Moments of a positive wave function for a linear rotor in an axial field

(a) A linear rotor has H = L² + V with V = −10 cos θ − 9 cos²θ, in units of its rotational constant. E₀ is its lowest energy with L_z = 2. Enclose E₀ by the method of Handy and Bessis, with no trial state.
(b) As in (a), with V = −16 cos θ − 9 cos²θ.

Bounds are rounded outwards (lower ones down, upper ones up). Gaps and percentages come from the rounded numbers as printed.

(a) Writing ψ = f(θ) sin²θ e^(2iϕ) turns H into −∇² + V on f, where ∇²f = f″ + 5f′ cot θ, with weight sin⁵θ, and V gains the constant 6. With c = cos θ ∈ [−1, 1] and the constant 6 included, V = −9c² − 10c + 6.

The lowest eigenfunction f is positive, so μₙ = (cⁿ e^(3c), f) are moments of a positive measure; set μ₀ = 1. Moving H onto the test function gives Eμₙ = (H(cⁿ e^(3c)), f), which fixes each next moment.

Eμ₀ = 8μ₁ − 3μ₀ gives μ₁ = (E + 3)/8. As c + 1 ≥ 0, μ₀ + μ₁ ≥ 0, that is E ≥ −11. As 1 − c ≥ 0, μ₀ − μ₁ ≥ 0, that is E ≤ 5.

Eμ₁ = −6μ₀ + 3μ₁ + 14μ₂ gives μ₂ = (E² + 39)/112. By Cauchy–Schwarz, μ₀μ₂ − μ₁² ≥ 0, that is −E² − 14E + 31 ≥ 0. Its real zeros are near −15.9 and 1.9443. It is negative on [1.95, 5], so E₀ < 1.95.

Eμ₂ = −2μ₀ − 12μ₁ + 11μ₂ + 20μ₃ gives μ₃ = (E³ − 11E² + 207E + 299)/2240. By Cauchy–Schwarz with weight 1 + c, (μ₀ + μ₁)(μ₂ + μ₃) − (μ₁ + μ₂)² ≥ 0, that is −3E⁴ − 140E³ − 1438E² + 812E + 17473 ≥ 0. Its real zeros are near −31.2, −14.8, −3.907 and 3.23. It is negative on [−11, −4], so E₀ > −4. By Cauchy–Schwarz with weight 1 − c, (μ₀ − μ₁)(μ₂ − μ₃) − (μ₁ − μ₂)² ≥ 0, that is −3E⁴ + 28E³ + 634E² − 11452E + 16745 ≥ 0. Its real zeros are near −17.1 and 1.6151. It is negative on [1.62, 1.95], so E₀ < 1.62.

Eμ₃ = −6μ₁ − 18μ₂ + 21μ₃ + 26μ₄ gives μ₄ = (E⁴ − 32E³ + 798E² − 2368E + 12801)/58240. By Cauchy–Schwarz with weight 1 − c², (μ₀ − μ₂)(μ₂ − μ₄) − (μ₁ − μ₃)² ≥ 0, that is −3E⁶ − 34E⁵ + 2375E⁴ − 7132E³ − 501733E² + 701822E + 1654817 ≥ 0. Its real zeros are near −32.8, −14.0, −1.257 and 2.63. It is negative on [−4, −1.3], so E₀ > −1.3. By Cauchy–Schwarz with weight c², μ₂μ₄ − μ₃² ≥ 0, that is −3E⁶ − 34E⁵ + 1415E⁴ + 15268E³ − 32293E² − 2532738E + 3830177 ≥ 0. Its real zeros are near −24.1, 1.50670, 10.5 and 19.5. It is negative on [1.507, 1.62], so E₀ < 1.507.

So −1.300 ≤ E₀ ≤ 1.507, a gap of 14% of the height above the bottom of the well (20.4). Numerically (uncertified) E₀ ≈ 1.4086. On the same scale the lower bounds −11.000, −4.000 and −1.300 miss it by 61%, 27% and 13%, and the upper bounds 5.000, 1.950, 1.620 and 1.507 by 18%, 2.7%, 1.0% and 0.48%.

(b) With c = cos θ ∈ [−1, 1] and the constant 6 included, V = −9c² − 16c + 6.

Eμ₀ = 2μ₁ − 3μ₀ gives μ₁ = (E + 3)/2. As c + 1 ≥ 0, μ₀ + μ₁ ≥ 0, that is E ≥ −5. As 1 − c ≥ 0, μ₀ − μ₁ ≥ 0, that is E ≤ −1.

Eμ₁ = −6μ₀ + 3μ₁ + 8μ₂ gives μ₂ = (E² + 3)/16. As (c + 1)(1 − c) ≥ 0, μ₀ − μ₂ ≥ 0, that is 13 − E² ≥ 0. Its real zeros are near −3.606 and 3.61. It is negative on [−5, −3.7], so E₀ > −3.7. By Cauchy–Schwarz, μ₀μ₂ − μ₁² ≥ 0, that is −E² − 8E − 11 ≥ 0. Its real zeros are near −6.24 and −1.76393. It is negative on [−1.763, −1], so E₀ < −1.763.

Eμ₂ = −2μ₀ − 12μ₁ + 11μ₂ + 14μ₃ gives μ₃ = (E³ − 11E² + 99E + 287)/224. By Cauchy–Schwarz with weight 1 + c, (μ₀ + μ₁)(μ₂ + μ₃) − (μ₁ + μ₂)² ≥ 0, that is −3E⁴ − 80E³ − 370E² + 272E + 1477 ≥ 0. Its real zeros are near −20.5, −6.06, −2.0508 and 1.93. It is negative on [−3.7, −2.06], so E₀ > −2.06. By Cauchy–Schwarz with weight 1 − c, (μ₀ − μ₁)(μ₂ − μ₃) − (μ₁ − μ₂)² ≥ 0, that is −3E⁴ + 16E³ + 142E² − 976E − 2107 ≥ 0. Its real zeros are near −6.68 and −1.81183. It is negative on [−1.811, −1.763], so E₀ < −1.811.

Eμ₃ = −6μ₁ − 18μ₂ + 21μ₃ + 20μ₄ gives μ₄ = (E⁴ − 32E³ + 582E² − 1120E − 3255)/4480. By Cauchy–Schwarz with weight 1 − c², (μ₀ − μ₂)(μ₂ − μ₄) − (μ₁ − μ₃)² ≥ 0, that is −3E⁶ − 4E⁵ + 1073E⁴ − 6808E³ − 68617E² + 89180E + 348635 ≥ 0. Its real zeros are near −21.0, −5.84, −1.86807 and 2.73. It is negative on [−2.06, −1.869], so E₀ > −1.869. By Cauchy–Schwarz with weight c², μ₂μ₄ − μ₃² ≥ 0, that is −3E⁶ − 4E⁵ + 905E⁴ + 7528E³ − 45433E² − 591780E − 892045 ≥ 0. Its real zeros are near −8.51, −1.822627, 9.16 and 18.3. It is negative on [−1.8226, −1.811], so E₀ < −1.8226.

So −1.8690 ≤ E₀ ≤ −1.8226, a gap of 0.20% of the height above the bottom of the well (23.2). Numerically (uncertified) E₀ ≈ −1.82770. On the same scale the lower bounds −5.0000, −3.7000, −2.0600 and −1.8690 miss it by 14%, 8.1%, 1.0% and 0.18%, and the upper bounds −1.0000, −1.7630, −1.8110 and −1.8226 by 3.6%, 0.28%, 0.072% and 0.022%.